A waveguide of width 3 with two bulges

x | 0 | 6 | 8 | 10 | 14 | 15 | 16 | 17 | 19 | 21 | 22 | 26 | 27
ceiling | 3 | 2 | 5 | 5 | 4 | 2 | −1 | −4 | −2 | −3 | −4 | −2 | −2
floor | 0 | −2 | −1 | 0 | −1 | −2 | −4 | −5 | −5 | −4 | −5 | −6 | −5

Two hard walls run straight between these heights, and level beyond them. Bound the eigenvalues λₙ of −∇² below the continuum.

Bounds are rounded outwards (lower ones down, upper ones up), and all levels with the potential V are rounded down. Gaps and percentages come from the printed numbers.

The continuum's edge is π²/9 = 1.096623. A cross-section of width w costs at least V = π²/w², so the lowest level of −f″ + Vf is a lower bound. Trial states f(x) times the local transverse ground state instead see W = V + (π²(a² + ab + b²)/3 + (a − b)²/4)/w², where a and b are the floor's and ceiling's slopes. So every level of −f″ + Wf is an upper bound (Born–Huang).

x | w | a, b | Ww²
0 to 6 | 3 to 4 | −1/3, −1/6 | 115π²/108 + 1/144 = 10.52
6 to 8 | 4 to 6 | 1/2, 3/2 | 25π²/12 + 1/4 = 20.81
8 to 10 | 6 to 5 | 1/2, 0 | 13π²/12 + 1/16 = 10.75
10 to 14 | 5 | −1/4, −1/4 | 17π²/16 = 10.49
14 to 15 | 5 to 4 | −1, −2 | 10π²/3 + 1/4 = 33.15
15 to 16 | 4 to 3 | −2, −3 | 22π²/3 + 1/4 = 72.63
16 to 17 | 3 to 1 | −1, −3 | 16π²/3 + 1 = 53.64
17 to 19 | 1 to 3 | 0, 1 | 4π²/3 + 1/4 = 13.41
19 to 21 | 3 to 1 | 1/2, −1/2 | 13π²/12 + 1/4 = 10.94
21 to 22 | 1 | −1, −1 | 2π² = 19.74
22 to 26 | 1 to 4 | −1/4, 1/2 | 17π²/16 + 9/64 = 10.63
26 to 27 | 4 to 3 | 1, 0 | 4π²/3 + 1/4 = 13.41

At the energy edge − κ², the solution that decays on the left starts with f′/f = κ. By Sturm, a level lies lower exactly if f has a node or ends with f′/f < −κ. In unit steps, integrate with each step's least V at κ = 0.83, and with its largest W at κ = 0.73. The integration carries unrounded values.

to x | w there | least V | f′/f | largest W | f′/f
1 | 19/6 | 0.984 | 0.774 | 1.168 | 0.767
2 | 10/3 | 0.888 | 0.713 | 1.049 | 0.713
3 | 7/2 | 0.806 | 0.653 | 0.946 | 0.645
4 | 11/3 | 0.734 | 0.596 | 0.858 | 0.575
5 | 23/6 | 0.672 | 0.542 | 0.782 | 0.507
6 | 4 | 0.617 | 0.489 | 0.716 | 0.439
7 | 5 | 0.395 | 0.319 | 1.301 | 0.764
8 | 6 | 0.274 | 0.135 | 0.832 | 0.594
9 | 11/2 | 0.274 | −0.005 | 0.356 | 0.226
10 | 5 | 0.326 | −0.089 | 0.430 | 0.070
11 | 5 | 0.395 | −0.112 | 0.419 | −0.076
12 | 5 | 0.395 | −0.141 | 0.419 | −0.248
13 | 5 | 0.395 | −0.179 | 0.419 | −0.541
14 | 5 | 0.395 | −0.234 | 0.419 | −1.604
15 | 4 | 0.395 | −0.322 | 2.072 | node
16 | 3 | 0.617 | −0.181 | 8.070 | –
17 | 1 | 1.097 | 0.450 | 53.638 | –
18 | 2 | 2.467 | 1.353 | 13.409 | –
19 | 3 | 1.097 | 0.909 | 3.352 | –
20 | 2 | 1.097 | 0.844 | 2.736 | –
21 | 1 | 2.467 | 1.394 | 10.942 | –
22 | 1 | 9.870 | 3.071 | 19.739 | –
23 | 7/4 | 3.223 | 1.713 | 10.627 | –
24 | 5/2 | 1.579 | 1.140 | 3.470 | –
25 | 13/4 | 0.934 | 0.805 | 1.700 | –
26 | 4 | 0.617 | 0.571 | 1.006 | –
27 | 3 | 0.617 | 0.500 | 1.490 | –

The first ends above −0.83 with no node, so no level is below 0.4077. The second has a node, so λ₁ ≤ 0.5638. These and finer steps give these levels, where with V only the first is a bound:

step | levels with V | with W
1 | 0.4128, 0.6036, 0.8399, 0.9700, 1.0251 | 0.5594, 0.9176, 1.0453
1/4 | 0.4322, 0.6356, 0.8796, 1.0481, 1.0686 | 0.5376, 0.8639, 1.0127
1/32 | 0.4383, 0.6458, 0.8907, 1.0704, 1.0796 | 0.5317, 0.8501, 1.0040

Cutting off a lead 1.5 widths down with a Robin wall of coefficient κ leaves a tail that costs at least its threshold minus κ². So λₙ is at least the smaller of that and the cut region's n-th level, which finite elements bound by Lehmann–Goerisch. The same functions, with tails that decay at the rate κ, give upper bounds. Binding is the edge minus the upper bound.

n | κ | lower | upper | binding/edge | gap/binding
1 | 0.7631 | 0.514166 | 0.514168 | 53.1% | 0.00034%
2 | 0.5568 | 0.786510 | 0.786515 | 28.3% | 0.0016%
3 | 0.3628 | 0.964918 | 0.964920 | 12.0% | 0.0015%

Neumann cuts at x = 0 and 27 leave level 4 at or above 1.106, so exactly three levels lie below the edge. Of the binding energies of the first three, in steps of 1/32, V gives 113%, 145% and 156%, and W gives 97%, 79% and 70%. The stepped V also has two spurious levels.